Ground state of 10 particles with the Yukawa repulsion exp(−r)/r on a prolate spheroid

10 identical classical particles lie on the spheroid ρ² + (z/3)² = 1 (ρ is the distance from the z axis). Each of the 45 pairs adds v = exp(−r)/r, with r the straight-line distance. Enclose the lowest energy E₀ over all configurations.

Bounds, including the cost of any other n, are rounded outwards (lower ones down, upper ones up). Gaps come from the printed bounds.

The tangent in r² at r = 4.47 gives v ≥ 0.009565 − 0.00035055r² (rounded outwards). All points lie in a ball of squared radius 9, so Σ_pairs r² ≤ 900, and E₀ ≥ 0.11. A regular 10-gon at ρ = 1 has the distances 0.618, 1.176, 1.618, 1.902, 2. Unrounded, they give v = 0.8721, 0.2625, 0.1225, 0.07847, 0.06767, so E₀ ≤ 13.7.

The best of 600 numerical descents (point group D2d), with its particles grouped by place on the meridian, and with distances and energies from the unrounded positions:
particles | ρ | z | azimuths φ (°) | nearest r | Σv within
1 | 0 | 3 | – | 1.511 | 0
2 | 0.817 | 1.729 | 0 180 | 1.511 | 0.11932
2 | 0.983 | 0.545 | 90 270 | 1.742 | 0.07114
2 | 0.983 | −0.545 | 0 180 | 1.742 | 0.07114
2 | 0.817 | −1.729 | 90 270 | 1.511 | 0.11932
1 | 0 | −3 | – | 1.511 | 0
Pairs between rows add 2.20073. The total, verified and rounded up, gives E₀ ≤ 2.5817.

Let K(x, x′) = Σ_m K_m(s, s′) cos m(φ − φ′), s being the place on the meridian. If each K_m is a positive semidefinite form in a few functions of s, then Σ_ij K, with i = j included, is a sum of squares. Subtracting it and sharing the one-body terms among the pairs gives E₀ ≥ 45 min [v − 2K(x, x′) + W(x) + W(x′)] with W = −K(x, x)/9. With functions adapted to the trial configuration above, a semidefinite program picks K at sampled positions, and the minimum is then bounded rigorously on small cells that cover all positions. Its dual, the relaxed optimum, is a pair distribution that no configuration need have. The table gives its (uncertified) particle count and mean z in zones cut midway between the rows above. Gaps are relative to 10a|v′(a)| = 3.67, with a = 1.51 the median nearest distance.
functions for m = 0, 1, … | relaxed optimum | lower bound | gap | seconds
5 1 | 1.42 at 2.88, 1.47 at 1.45, 2.12 at 0.91, 1.51 at −0.84, 2.05 at −1.36, 1.43 at −2.88 | 1.877 | 19% | 5.3
6 3 1 | 1.54 at 2.94, 1.11 at 1.57, 2.35 at 0.75, 2.34 at −0.74, 1.12 at −1.56, 1.54 at −2.94 | 2.294 | 7.8% | 6.0
8 6 3 1 | 1.17 at 2.99, 2.41 at 1.51, 1.48 at 0.27, 1.35 at −0.29, 2.42 at −1.51, 1.17 at −2.99 | 2.5432 | 1.0% | 7.7
11 9 6 4 2 | 0.99 at 3, 2.24 at 1.67, 1.91 at 0.38, 1.63 at −0.44, 2.24 at −1.67, 0.99 at −3 | 2.5747 | 0.19% | 7.9
13 12 11 9 7 4 1 | 1 at 3, 2.08 at 1.7, 1.93 at 0.49, 1.91 at −0.5, 2.08 at −1.7, 1 at −3 | 2.5796 | 0.057% | 16

Most of the best kernel's gap of 0.0021 is lost in passing from sampled positions to whole cells.

The number n of particles with |z| < 3 cos(3π/16) ≈ 2.494 is 8 in the trial and 8 in the best kernel's relaxed optimum. Once n is fixed, pairs with two, one or no particles there can have separate minima. For n = 8 a new kernel gives 28 × 0.0573347 + 16 × 0.0573268 + 1 × 0.0571241 ≥ 2.5797. One more kernel is made for n = 0 to 7 together and one for n = 9 to 10 together (40 s in all), and each n takes the best bound from any kernel, the earlier ones included:
n | E, at least
0 to 5 | 2.8420
6 | 2.7497
7 | 2.6568
8 | 2.5797
9 | 2.6671
10 | 2.7329
Every ground state thus has n = 8, and any other n costs at least 0.075 more. In all, 2.5797 ≤ E₀ ≤ 2.5817, a gap of 0.054% against the tangent's 67%.